Temple's bound for H₇⁶⁺ as a piece of the face-centred cubic lattice

Nuclei 1–7, each of charge 1, are fixed at (0,0,0), (0,1,1), (0,2,0), (1,0,1), (1,1,2), (1,2,1) and (2,1,1), in units of 4/√2. An electron in ℝ³, at distances r₁, …, r₇ from them, has H = −½Δ − 1/r₁ − … − 1/r₇ in atomic units. We enclose its ground energy E from a trial function's mean ⟨H⟩ and variance σ².

Bounds are rounded outwards (lower ones down, upper ones up), and gaps come from the printed numbers. Each basis's ⟨H⟩ and Eckart's numerator are rounded up, and ρ and Eckart's denominator down.

The point group Cs makes the sites within {1,3} and {4,6} equivalent. The distances, which the sums use unrounded, are
site | to 1 | to 2 | to 3 | to 4 | to 5 | to 6 | to 7 | others' charge/distance, summed | ⟨H⟩ in its 1s orbital
1 | 0 | 4 | 5.66 | 4 | 6.93 | 6.93 | 6.93 | 1.11 | −1.61
2 | 4 | 0 | 4 | 4 | 4 | 4 | 5.66 | 1.43 | −1.92
4 | 4 | 4 | 6.93 | 0 | 4 | 5.66 | 4 | 1.32 | −1.82
5 | 6.93 | 4 | 6.93 | 4 | 0 | 4 | 4 | 1.29 | −1.79
7 | 6.93 | 5.66 | 6.93 | 4 | 4 | 4 | 0 | 1.22 | −1.71

The ground state has no node, so the group leaves it unchanged, and all trial functions below are invariant too. If ρ is at most the next level of that symmetry, then ⟨(H−E)(H−ρ)⟩ ≥ 0, so E ≥ ⟨H⟩ − σ²/(ρ − ⟨H⟩) once ⟨H⟩ < ρ. Birman–Schwinger with N Sturmian shells on each of the 7 sites and a bounded tail certifies these floors under the first three such levels:
N | lowest | second | third | time
2 | −4.51 | −4.51 | −4.50 | 40 ms
4 | −2.47 | −2.44 | −2.43 | 70 ms
6 | −2.10 | −1.98 | −1.92 | 0.2 s
8 | −2.05 | −1.90 | −1.81 | 1.0 s
10 | −2.037 | −1.874 | −1.777 | 4.2 s
So take ρ = −1.88.

As a first trial function u, add up
e^(−0.6rᵢ²) for i = 1,3;
2e^(−0.08r₂²) + 10e^(−0.6r₂²);
e^(−0.08rᵢ²) + 4e^(−0.6rᵢ²) for i = 4,6;
4e^(−0.6r₅²);
2e^(−0.6r₇²).
With T = −½Δ and V = T − H, normalized u has ⟨T⟩ = 0.3030, ⟨V⟩ = 2.2229, ‖Tu‖² = 0.366, 2⟨Tu,Vu⟩ = 1.898 and ⟨V²⟩ = 5.526. So ⟨H⟩ is in [−1.9199, −1.9198] and σ² = ‖Hu‖² − ⟨H⟩² ≈ 0.366 − 1.898 + 5.526 − 3.686, from unrounded integrals, is at most 0.309, which gives E ≥ −1.9199 − 0.309/0.0398 ≥ −9.69.

Now give each site Gaussians with exponents 0.015×2.5ʲ, j = 0–31 for s, 1–10 for p, 1–6 for d and 2–4 for f, and keep their combinations of that symmetry; the interval integrals take 45 s. Temple uses the Ritz vector, and Lehmann's bound is Temple's maximized over the basis, which grows in j or in angular momentum, whichever gives the smaller σ². The split is the percentage of σ² within 0.15 of a site, from 0.15 to 1.5, and beyond 1.5 (uncertified).
basis | size | ⟨H⟩ | σ² ≤ | split | Temple | Lehmann | its gap/(−E)
s, j≤3 | 20 | −1.923 | 0.229 | 31/49/20 | −7.25 | −7.02 | 251%
sp, j≤3 | 56 | −1.980 | 0.165 | 38/52/10 | −3.63 | −3.41 | 71%
sp, j≤6 | 107 | −2.022 | 0.152 | 85/13/2 | −3.10 | −2.80 | 38%
sp, j≤10 | 175 | −2.024 | 0.0361 | 88/3/9 | −2.28 | −2.25 | 11%
sp, j≤15 | 200 | −2.0246 | 0.00771 | 44/12/44 | −2.078 | −2.071 | 2.3%
spd, j≤15 | 314 | −2.0273 | 0.00354 | 92/1/7 | −2.052 | −2.051 | 1.2%
spd, j≤20 | 339 | −2.02731 | 0.000613 | 55/6/39 | −2.0315 | −2.0313 | 0.20%
spd, j≤25 | 364 | −2.02731 | 0.000314 | 12/12/76 | −2.0295 | −2.0293 | 0.098%
spdf, j≤25 | 442 | −2.027422 | 5.42×10⁻⁵ | 63/7/30 | −2.02779 | −2.02778 | 0.018%
spdf, j≤31 | 472 | −2.027422 | 2.29×10⁻⁵ | 12/18/70 | −2.02758 | −2.02757 | 0.0073%
In the last row Temple's bound is 2.29×10⁻⁵/0.147 ≈ 0.00016 under ⟨H⟩, and beats the Sturmian floor −2.037.

Raising the top exponent from 13970 to 1.4×10⁶ divides σ² by 5.8 and lifts Temple's bound by 0.021, while the unrounded ⟨H⟩ moves by 9×10⁻⁹. A missing cusp costs variance in proportion to (charge × ψ)² at the site. The best ψ has |ψ| = 0.041 at {1,3}, |ψ| = 0.35 at {2}, |ψ| = 0.17 at {4,6}, |ψ| = 0.16 at {5} and |ψ| = 0.083 at {7}, which, counting every site, predicts shares of 1%, 57%, 27%, 12% and 3% (rounded to total 100%); within 0.15 of the sites, the row spd, j≤15 has 2%, 57%, 26%, 12% and 3%.

Leaving out some of the 472 functions moves the two unrounded bounds as follows:
left out | ⟨H⟩ rises by | Lehmann falls by
j>10 | 8.2×10⁻⁶ | 0.18
exponents up to 0.0375 | 9.1×10⁻⁷ | 1.5×10⁻⁵
p | 0.0024 | 0.039
d | 0.00087 | 0.0084
f | 0.00011 | 0.0015
those on {1,3} | 0.0011 | 0.0047
those on {2} | 0.026 | 0.027
those on {4,6} | 0.013 | 0.032
those on {5} | 0.0055 | 0.011
those on {7} | 0.0016 | 0.0033

The second level's floor from N = 4, −2.44, is under E itself and can't serve as ρ. With ρ = −1.98 from N = 6, Temple's last gap would be 0.00048 in place of 0.00016. Lehmann's method with two levels under ρ = −1.78 gives E ≥ −2.02751. Its floor for the second level of this symmetry, with the second Ritz value, puts that level in [−1.85670, −1.85637], which is [0.17072, 0.17114] above E. By Eckart's inequality, at most (⟨H⟩ − E)/(ρ − E) ≤ 8.8×10⁻⁵/0.147 ≤ 0.00060 of the last Ritz vector's squared norm lies outside the true state. Altogether −2.02751 ≤ E ≤ −2.027422.